Is there a gap in a qutrit chain with the moves 02 ↔ 22 and 11 ↔ 20?

Each site of an infinite chain has the states |0⟩, |1⟩, |2⟩, and H = Σhᵢ, where hᵢ acts on 2 consecutive sites as P₁ + P₂ + (1/2)P₃, with orthogonal projectors on
P₁: 2|02⟩ − |22⟩
P₂: |11⟩ − |20⟩
P₃: the span of |01⟩, |10⟩, |12⟩
Bound Δ, the infimum of the positive spectrum over all finite defects and domain walls between zero-energy states.

All bounds are rounded outwards (lower ones down, upper ones up). The percentage width comes from the printed bounds, as does the percentage after “at least”, which is rounded down.

Up to period 3, the repeating pattern on which no term acts is 0.

Upper bounds. H maps a finite defect in such patterns only to other shapes and positions of it, and any positive level among these is at least Δ. A search of hundreds of defects for low levels gave these examples:
- …000 101021 000… and …000 101221 000… form a closed class, which stays in place. On it 10H = [[33,−4], [−4,27]]. Here the lowest level is 5/2.
- …000 1021 000… and …000 1221 000… form a closed class, which stays in place. On it 10H = [[23,−4], [−4,17]]. Here the lowest level is 3/2.
- …000 1 000… cannot move. On it H = 1.
- …000 2 000… reaches more than 1000 shapes. Keeping 3, 10, 40, 200, 1000 of them, always adding the narrowest neighbour (widths up to 2, 4, 5, 7, 9), and minimizing ⟨H²⟩/⟨H⟩, which ignores zero modes, gives Δ ≤ 0.823, 0.627, 0.570, 0.533, 0.527.

On 3 sites, h₁+h₂ splits the strings on which it acts into connected classes:
001 (and 4 more with this spectrum): 1/2
002 022 112 202 222: [[8,−4,0,0,0], [−4,10,0,0,−4], [0,0,10,−5,0], [0,0,−5,13,−4], [0,−4,0,−4,4]]/10, characteristic polynomial 500x⁵ − 2250x⁴ + 3575x³ − 2375x² + 582x − 16, eigenvalues 0.0313, 0.545, 0.760, 1.39, …
010 (and 2 more with this spectrum): 1
011 020 211 220: [[10,−5,0,0], [−5,13,0,−4], [0,0,5,−5], [0,−4,−5,7]]/10, characteristic polynomial 40x⁴ − 140x³ + 150x² − 50x + 1, eigenvalues 0.0213, 0.604, 1.08, 1.79
021 221: [[4,−2], [−2,1]]/5, eigenvalues 0, 1
102 122: [[13,−4], [−4,7]]/10, eigenvalues 1/2, 3/2
110 200: [[2,−1], [−1,1]]/2, characteristic polynomial 4x² − 6x + 1, eigenvalues (3 − √5)/4, (3 + √5)/4
111 120 201: [[2,−1,−1], [−1,2,0], [−1,0,2]]/2, characteristic polynomial (x − 1)(2x² − 4x + 1), eigenvalues (2 − √2)/2, 1, (2 + √2)/2

A short certificate, checked exactly, is M = 0.05{h₁,h₂} + 0.69{h₂,h₃} + 0.26{h₃,h₄} + 0.6{h₁,h₃} + 0.4{h₂,h₄} + {h₁,h₄} + ΣᵢΣ_P aᵢ(P) g(P) Pᵢ ≥ 0, where h = Σg(P) P:
projector | g | a₁, a₂, a₃, a₄ | g − Σa
P₁ | 1 | 0.01, 0.25, 0.5, 0.15 | 0.09
P₂ | 1 | 0.15, 0.58, 0.2, −0.02 | 0.09
P₃ | 1/2 | 0.01, 0.14, 0.19, 0.07 | 0.09
The anticommutators have total weight 1 at each distance up to 3, as in H², and farther terms commute and have products ≥ 0. So the translates of M add up to at most H² − 0.09H, and Δ ≥ 0.09.

Lower bounds. Let εₘ be the least nonzero level of m consecutive terms with open ends. Terms more than 1 apart commute, so their products are ≥ 0, and ‖h‖ ≤ 1. Squaring the block and adding its translates, as Knabe did, then gives Δ ≥ (mεₘ − 1)/(m − 1), which no length below makes positive. Gosset and Mozgunov's weights j(m + 1 − j) on the terms give (28/27)(ε₆ − 3/28) at m = 6. More flexibly, a semidefinite program makes Σᵢⱼhᵢhⱼ/(m − |i − j|) − γΣhᵢ/m + Y⊗1 − 1⊗Y ≥ 0 on the block, where Y acts on the excited states of m − 1 terms, within each class of strings that they connect. Over all translates Y cancels and only distant products are missing, so H² ≥ γH and Δ ≥ γ.
m | largest matrix | εₘ ≥ | in the class of | Gosset–Mozgunov | unknowns in Y | γ | seconds
2 | 5 | 0.0213 | 011 | none | 5 | fails (≈ −0.63) | 0.02
3 | 12 | 0.0313 | 0021 | none | 46 | 0.144 | 0.1
4 | 30 | 0.0649 | 00021 | none | 263 | 0.206 | 0.4
5 | 75 | 0.0978 | 000021 | none | 1654 | 0.273 | 3
6 | 202 | 0.1306 | 0000021 | 0.0243 | – | not run | 0.5

What mattered at m = 5. Each version of that inequality is limited by a worst block state (uncertified), whose products at distance 0, 1, … add up to about the best γ, in units of its energy. With Y = 0 it has 12, 34, 34, 20, ≈0% of its energy on successive terms, whereas Y forces equal shares.
version | % of its energy in the leading parts of h | products by distance | γ
Y = 0 | P₂: 41, P₃: 41, P₁: 18 | 0.794, −0.914, 0.061, 0.006, ≈0 | none
no products beyond distance 1 | P₃: 53, P₂: 37, P₁: 10 | 0.7353, −0.6630 | 0.0722
full | P₃: 52, P₂: 36, P₁: 12 | 0.741, −0.643, 0.079, 0.058, 0.039 | 0.273

So 0.273 ≤ Δ ≤ 0.527, a width of 48% of the upper bound. The level ε₆ ≤ 0.1307, with 9, 24, 25, 26, 16, ≈0% of its energy on successive terms, lies at least 52% below Δ: the ends put it inside the bulk gap.